A one-dimensional mixture of three Bose gases and one Fermi gas with contact repulsion

Spinless particles fill an infinite line, with ħ = 1, total density 1 and pair potentials λc δ(x − x′). We bound the ground-state energy per particle, E, at λ = 0.05, 0.1, 1 and 10.

Species | Density | Mass | c with A | c with B | c with C | c with D
A (boson) | 0.3 | 1 | 4 | 3 | 0 | 0
B (boson) | 0.4 | 0.5 | 3 | 4 | 3 | 3
C (boson) | 0.2 | 1 | 0 | 3 | 5 | 3
D (fermion) | 0.1 | 4 | 0 | 3 | 3 | –

Bounds on E and e(γ) are rounded outwards (lower ones down, upper ones up). Gaps come from the printed numbers.

A Lieb–Liniger gas of density n, inverse mass μ and coupling g has the energy density μn³e(γ)/2, with γ = g/(μn). Here e rises from γ at weak coupling to π²/3, and is enclosed from its integral equation, at the unrounded γ. The lowest state of any symmetry is bosonic, so this is a lower bound for any set of species that share μ and g. Split H into such pieces, where the μ's of those that hold a species add to at most its 1/mass, and the g's of those that hold a pair to at most its λc. The pieces' energies add to a lower bound. Like fermions never meet, so their coupling counts as ∞.

λ | Piece | n | μ | g | γ | e(γ) ≥ | Energy
0.05 | BCD | 0.7 | 0.16 | 0.05 | 0.446 | 0.3326 | 0.00913
0.05 | AB | 0.7 | 0.89 | 0.15 | 0.241 | 0.1943 | 0.02966
0.05 | CD | 0.3 | 0.09 | 0.089 | 3.30 | 1.426 | 0.00173
0.05 | A | 0.3 | 0.11 | 0.05 | 1.52 | 0.8684 | 0.00129
0.05 | C | 0.2 | 0.75 | 0.111 | 0.740 | 0.5047 | 0.00151
So E ≥ 0.0433. Unused coupling: BC 0.1, BD 0.1, CD 0.011.
0.1 | BCD | 0.7 | 0.22 | 0.1 | 0.649 | 0.4542 | 0.01714
0.1 | AB | 0.7 | 0.9 | 0.3 | 0.476 | 0.3512 | 0.05421
0.1 | CD | 0.3 | 0.03 | 0.051 | 5.67 | 1.871 | 0.00076
0.1 | A | 0.3 | 0.1 | 0.1 | 3.33 | 1.435 | 0.00194
0.1 | C | 0.2 | 0.75 | 0.349 | 2.33 | 1.158 | 0.00347
So E ≥ 0.0775. Unused coupling: BC 0.2, BD 0.2, CD 0.149.
1 | BCD | 0.7 | 0.25 | 0.61 | 3.49 | 1.4720 | 0.0631
1 | AB | 0.7 | 1 | 2.4 | 3.43 | 1.4586 | 0.2501
1 | BC | 0.6 | 0.75 | 0.977 | 2.17 | 1.1082 | 0.0898
So E ≥ 0.403. Unused coupling: AA 1.6, AB 0.6, BB 0.013, BC 1.413, BD 2.39, CC 3.413, CD 2.39.
10 | BCD | 0.7 | 0.25 | 5.5 | 31.4 | 2.909 | 0.1247
10 | AB | 0.7 | 1 | 22 | 31.4 | 2.909 | 0.4989
10 | BC | 0.6 | 0.75 | 12.4 | 27.6 | 2.861 | 0.2317
So E ≥ 0.855. Unused coupling: AA 18, AB 8, BB 0.1, BC 12.1, BD 24.5, CC 32.1, CD 24.5.

From above, a group of species shares one Lieb–Liniger wavefunction, with μ averaged over its particles and g over its pairs. Groups that overlap are independent, and add the mean field λc n n′ for each two of their species. Separate domains divide the line; n is then the density inside one, and its energy is weighted by its share.

λ | Group | Domain (share) | n | μ | g | γ | e(γ) ≤ | Energy
0.05 | A | 1 (0.51) | 10/17 | 1 | 0.2 | 0.340 | 0.2634 | 0.01367
0.05 | C | 1 (0.51) | 20/51 | 1 | 0.25 | 0.638 | 0.4475 | 0.00688
0.05 | D | 1 (0.51) | 10/51 | 0.25 | ∞ | ∞ | 3.290 | 0.00158
0.05 | B | 2 (0.49) | 40/49 | 2 | 0.2 | 0.123 | 0.1053 | 0.02807
Mean field adds 0.00588, so E ≤ 0.0561.
0.1 | A | 1 (0.51) | 10/17 | 1 | 0.4 | 0.680 | 0.4716 | 0.02448
0.1 | C | 1 (0.51) | 20/51 | 1 | 0.5 | 1.28 | 0.7670 | 0.01180
0.1 | D | 1 (0.51) | 10/51 | 0.25 | ∞ | ∞ | 3.290 | 0.00158
0.1 | B | 2 (0.49) | 40/49 | 2 | 0.4 | 0.245 | 0.1975 | 0.05264
Mean field adds 0.01176, so E ≤ 0.1023.
1 | A | 1 (0.5) | 0.6 | 1 | 4 | 6.67 | 2.004 | 0.1082
1 | CD | 1 (0.5) | 0.6 | 0.75 | ∞ | ∞ | 3.290 | 0.1332
1 | B | 2 (0.5) | 0.8 | 2 | 4 | 2.50 | 1.212 | 0.3103
So E ≤ 0.552.
10 | A | 1 (0.43) | 30/43 | 1 | 40 | 57.3 | 3.073 | 0.2244
10 | CD | 1 (0.43) | 30/43 | 0.75 | ∞ | ∞ | 3.290 | 0.1802
10 | B | 2 (0.57) | 40/57 | 2 | 40 | 28.5 | 2.875 | 0.5663
So E ≤ 0.971.

Method | λ = 0.05 | λ = 0.1 | λ = 1 | λ = 10
E ≥, pieces of one species (0.03 s per λ) | 0.0225 | 0.0393 | 0.158 | 0.251
E ≥, pieces of up to two species (0.08 s) | 0.0427 | 0.0766 | 0.386 | 0.812
E ≥, pieces of up to three species (0.09 s) | 0.0433 | 0.0775 | 0.403 | 0.855
E ≥, pieces of up to four species (0.09 s) | 0.0433 | 0.0775 | 0.403 | 0.855
E ≤, all independent | 0.0616 | 0.1174 | 0.939 | 8.052
E ≤, one group | 2.1796 | 2.1796 | 2.180 | 2.180
E ≤, all apart | 0.1007 | 0.1757 | 0.872 | 1.771
E ≤, best grouping | 0.0561 | 0.1023 | 0.552 | 0.971
best gap/upper bound | 23% | 24% | 27% | 12%